Three lower bounds compared for a quadratic-plus-quartic potential in three dimensions

(a) A particle in three dimensions has H = −∇² + V with V = 4r⁴ + 9r² (ħ²/2m = 1). E₀ is its lowest energy. Bound E₀ by a solvable potential, by a factorization and by Temple's inequality.
(b) E₀ is its lowest energy with angular momentum ℓ = 3. The rest is as in (a).

Bounds are rounded outwards (lower ones down, upper ones up), and energy variances are rounded up. Gaps, percentages and ratios of misses come from the rounded numbers as printed.

(a) The ground state has no node, so work among radial states. Here ∇²ψ = ψ″ + 2ψ′/r, with weight r².

The harmonic potential V₀ = 49r²/4 has levels eₙ = (7/2)(4n + 3). Since
  V − V₀ + 2/3 = 4r⁴ − 13r²/4 + 2/3 = 4(r² − 13/32)² + 5/768 ≥ 0
min–max gives E₀ ≥ 21/2 − 2/3 = 59/6.

For real W(r), integrating ‖ψ′ + Wψ‖² by parts gives H = A†A + U, with A = d/dr + W and U = V + div W − W², where div W = W′ + 2W/r (it is enough to treat ψ that vanish near r = 0). As A†A ≥ 0, E₀ ≥ inf U, and a number lies under U if the difference can be written with no negative term. With W = br² + ar, U = (4 − b²)r⁴ − 2abr³ + (9 − a²)r² + 4br + 3a, and inf U is largest near a = 3.36 and b = 0.404. For W = 7r²/16 + 27r/8,
  div W = 7r/4 + 81/8 and W² = 49r⁴/256 + 189r³/64 + 729r²/64
  U = 975r⁴/256 − 189r³/64 − 153r²/64 + 7r/4 + 81/8
  U − 401/40 = (r − 4/5)²(975r²/256 + 25r/8 + 5/32) + r³/64 + r²/64 ≥ 0
so E₀ ≥ 401/40 = 10.025.

Let E₁ be the next level in this sector. The harmonic potential V₀ = 16r² has levels eₙ = 4(4n + 3). Since
  V − V₀ + 25/8 = 4r⁴ − 7r² + 25/8 = 4(r² − 7/8)² + 1/16 ≥ 0
min–max gives E₁ ≥ 28 − 25/8 = 199/8. If E₁ ≥ ρ, then (H − E₀)(H − ρ) ≥ 0, so a state of mean energy η < ρ and variance σ² gives Temple's bounds η − σ²/(ρ − η) ≤ E₀ ≤ η.

For ψ = φ = e^(−15r²/8), (H − 45/4)ψ = (4r⁴ − 81r²/16)φ. Averaging over the normalized φ², ⟨rⁿ⁺²⟩/⟨rⁿ⟩ = 2(n + 3)/15, so ⟨r²⟩ = 2/5, ⟨r⁴⟩ = 4/15, ⟨r⁶⟩ = 56/225 and ⟨r⁸⟩ = 112/375. Then
  (ψ, (H − 45/4)ψ) = ⟨4r⁴ − 81r²/16⟩ = 16/15 − 81/40 = −23/24
  ‖(H − 45/4)ψ‖² = ⟨16r⁸ − 81r⁶/2 + 6561r⁴/256⟩ = 1792/375 − 252/25 + 2187/320 = 36793/24000
so η = 45/4 − 23/24 = 247/24 and σ² = 36793/24000 − (23/24)² < 0.615. Thus E₀ ≥ 247/24 − 0.615/(199/8 − 247/24) > 10.249.

So 10.249 ≤ E₀ ≤ 10.292, a gap of 0.42% of the zero-point energy. Numerically (uncertified) E₀ ≈ 10.2745. On the same scale the lower bounds 9.833, 10.025 and 10.249 miss it by 4.3%, 2.4% and 0.25%, and the upper by 0.17%. Here Temple's inequality comes 0.2495/0.0255 ≈ 9.8 times closer than the factorization.

(b) Writing ψ = r³Yf(r), with Y a spherical harmonic, makes f a radial function in 9 dimensions, with ∇²f = f″ + 8f′/r and weight r⁸.

The harmonic potential V₀ = 169r²/9 has levels eₙ = (13/3)(4n + 9). Since
  V − V₀ + 484/81 = 4r⁴ − 88r²/9 + 484/81 = 4(r² − 11/9)² ≥ 0
min–max gives E₀ ≥ 39 − 484/81 = 2675/81.

For real W(r), integrating ‖f′ + Wf‖² by parts gives H = A†A + U, with A = d/dr + W and U = V + div W − W², where div W = W′ + 8W/r (it is enough to treat f that vanish near r = 0). With W = br² + ar, U = (4 − b²)r⁴ − 2abr³ + (9 − a²)r² + 10br + 9a, and inf U is largest near a = 3.74 and b = 0.505. For W = r²/2 + 15r/4,
  div W = 5r + 135/4 and W² = r⁴/4 + 15r³/4 + 225r²/16
  U = 15r⁴/4 − 15r³/4 − 81r²/16 + 5r + 135/4
  U − 403/12 = 15r⁴/4 − 15r³/4 − 81r²/16 + 5r + 1/6 = r(r − 11/10)²(15r/4 + 9/2) + (3/10)(r − 89/120)² + 79/48000 ≥ 0
so E₀ ≥ 403/12 > 33.583.

The harmonic potential V₀ = 81r²/4 has levels eₙ = (9/2)(4n + 9). Since
  V − V₀ + 8 = 4r⁴ − 45r²/4 + 8 = 4(r² − 45/32)² + 23/256 ≥ 0
min–max gives E₁ ≥ 117/2 − 8 = 101/2.

For f = φ = e^(−9r²/4), (H − 81/2)f = (4r⁴ − 45r²/4)φ. Averaging over the normalized φ², ⟨rⁿ⁺²⟩/⟨rⁿ⟩ = (n + 9)/9, so ⟨r²⟩ = 1, ⟨r⁴⟩ = 11/9, ⟨r⁶⟩ = 143/81 and ⟨r⁸⟩ = 715/243. Then
  (f, (H − 81/2)f) = ⟨4r⁴ − 45r²/4⟩ = 44/9 − 45/4 = −229/36
  ‖(H − 81/2)f‖² = ⟨16r⁸ − 90r⁶ + 2025r⁴/16⟩ = 11440/243 − 1430/9 + 2475/16 = 166705/3888
so η = 81/2 − 229/36 = 1229/36 and σ² = 166705/3888 − (229/36)² = 4691/1944. Thus E₀ ≥ 1229/36 − (4691/1944)/(101/2 − 1229/36) > 33.991.

So 33.991 ≤ E₀ ≤ 34.139, a gap of 0.43% of the height above the bottom of the well. Numerically (uncertified) E₀ ≈ 34.0635. On the same scale the lower bounds 33.024, 33.583 and 33.991 miss it by 3.1%, 1.4% and 0.21%, and the upper by 0.22%. Here Temple's inequality comes 0.4805/0.0725 ≈ 6.6 times closer than the factorization.